Classical Heisenberg spins on the lattice of coupled ladders, with J₁, J₁′, J₂ and J₃

The infinite lattice of coupled ladders has sites (0,0), (3,0), repeated with periods (0,3) and (7,0), with metric R² = x² + y². Each site has a classical unit vector S in three dimensions, and H = Σ J Sᵢ·Sⱼ, counting each pair once, with couplings labelled by symmetry class.

class | R² | example | pairs per site
1 | 9 | (0,0) to (0,3) | 1
1′ | 9 | (0,0) to (3,0) | 1/2
2 | 16 | (−4,0) to (0,0) | 1/2
3 | 18 | (0,0) to (3,3) | 1

Bound the ground-state energy per site, E₀, for (J₁, J₁′, J₂, J₃) = (20, 16, 4, 1), (12, 5, 8, 8), (−3, 3, 2, −1) and (−6, 2, 1, −4).

Upper bounds given as decimals are rounded up. Gaps come from the printed bounds.

The Luttinger–Tisza method relaxes |S| = 1 on every site to ⟨|S|²⟩ = 1 on average. The energy is then a quadratic form in Fourier modes, so E₀ ≥ min λ(k), where λ is the lowest eigenvalue of Λ = ½ Σ J e^(ik·r), summed over the separations r from one sublattice to another. Here k·r = ux + vy, and the sublattices are those of (0,0) and (3,0). The nonzero upper entries are
Λ₁₁ = Λ₂₂ = J₁ cos 3v
Λ₁₂ = (1/2)J₁′ e^(3iu) + (1/2)J₂ e^(−4iu) + (1/2)J₃(e^(i(3u+3v)) + e^(i(3u−3v)))

Symmetric points of the zone, with some exact eigenvalues, are:
k₁ = (0°, 0°): (2J₁ − J₁′ − J₂ − 2J₃)/2, (2J₁ + J₁′ + J₂ + 2J₃)/2
k₂ = (25.7°, 0°): (2J₁ − J₁′ + J₂ − 2J₃)/2, (2J₁ + J₁′ − J₂ + 2J₃)/2
k₃ = (0°, 60°): (J₁′ + J₂ − 2J₁ − 2J₃)/2, (2J₃ − 2J₁ − J₁′ − J₂)/2
k₄ = (25.7°, 60°): (J₁′ − 2J₁ − J₂ − 2J₃)/2, (J₂ + 2J₃ − 2J₁ − J₁′)/2

For (20, 16, 4, 1), in terms of each class's mean C = ⟨Sᵢ·Sⱼ⟩, the energy per site is E = 20C₁ + 8C₁′ + 2C₂ + C₃ ≥ −31. A squared sum of the spins a, b, c, … of a cluster is never negative, and averaging it over the cluster's symmetry images constrains these means. Brackets give the classes of its pairs.
On the right triangle a (0,0), b (3,0), c (0,3) [ac in class 1; ab in 1′; bc in 3], ⟨|2a + b + c|²⟩ = 6 + 4C₁ + 4C₁′ + 2C₃, so L₁ = 3 + 2C₁ + 2C₁′ + C₃ ≥ 0. So E + 29 = L₁ + 18(1 + C₁) + 6(1 + C₁′) + 2(1 + C₂) ≥ 0.
In floating point, λ = 9, 13, −29, −25 at the symmetric points. The least found is −29, at k₃.
Collinear spins at azimuth k·r + φ on the site at r (one φ for each sublattice), with k = (0°, 60°), φ = (0°, 180°), all at polar angle 90° (as whenever none is given), have C = (−1, −1, −1, 1) and E = −29. So E₀ = −29. Relative to the size of the upper bound, the gaps were 6.9% (bonds) and 0 (squares). The lower bound used only ⟨|S|²⟩ = 1, so it holds for every mode. The uniform mode has eigenvalue 31, so at magnetization M, E ≥ −29 + 60M², and a field h ≥ 120, which adds −hM, saturates the spins.

For (12, 5, 8, 8), E = 12C₁ + (5/2)C₁′ + 4C₂ + 8C₃ ≥ −53/2.
On the sites of L₁, ⟨|a + b + 2c|²⟩ = 6 + 4C₁ + 2C₁′ + 4C₃, so L₂ = 3 + 2C₁ + C₁′ + 2C₃ ≥ 0. So E + 43/2 = (5/2)L₂ + 7(1 + C₁) + 4(1 + C₂) + 3(1 + C₃) ≥ 0.
Here λ = −5/2, 11/2, −27/2, −43/2 at the symmetric points. The least found is −43/2, at k₄.
Nearly collinear spins with k = (25.7°, 60°), φ = (0°, −77.1°) have C = (−1, 1, −0.999998, −1) and E ≤ −21.4999. So −43/2 ≤ E₀ ≤ −21.4999. The gaps were 23% (bonds) and 0.00047% (squares, at the level of rounding).

For (−3, 3, 2, −1), E = −3C₁ + (3/2)C₁′ + C₂ − C₃ ≥ −13/2.
On the sites of L₁, ⟨|3a + b − 2c|²⟩ = 14 − 12C₁ + 6C₁′ − 4C₃, so L₃ = 7 − 6C₁ + 3C₁′ − 2C₃ ≥ 0. So E + 9/2 = (1/2)L₃ + (1 + C₂) ≥ 0.
Here λ = −9/2, −7/2, −1/2, 3/2 at the symmetric points. The least found is −9/2, at k₁.
Collinear spins with k = (0°, 0°), φ = (0°, 180°) have C = (1, −1, −1, −1) and E = −9/2. So E₀ = −9/2. The gaps were 44% (bonds) and 0 (squares).

For (−6, 2, 1, −4), E = −6C₁ + C₁′ + (1/2)C₂ − 4C₃ ≥ −23/2.
On the sites of L₁, ⟨|a + b − 2c|²⟩ = 6 − 4C₁ + 2C₁′ − 4C₃, so L₄ = 3 − 2C₁ + C₁′ − 2C₃ ≥ 0. So E + 19/2 = L₄ + 4(1 − C₁) + (1/2)(1 + C₂) + 2(1 − C₃) ≥ 0.
Here λ = −17/2, −19/2, 1/2, 3/2 at the symmetric points. The least found is −19/2, at k₂.
Nearly collinear spins with k = (25.7°, 0°), φ = (0°, −77.1°) have C = (1, 1, −0.999998, 1) and E ≤ −9.4999. So −19/2 ≤ E₀ ≤ −9.4999. The gaps were 21% (bonds) and 0.0011% (squares, at the level of rounding).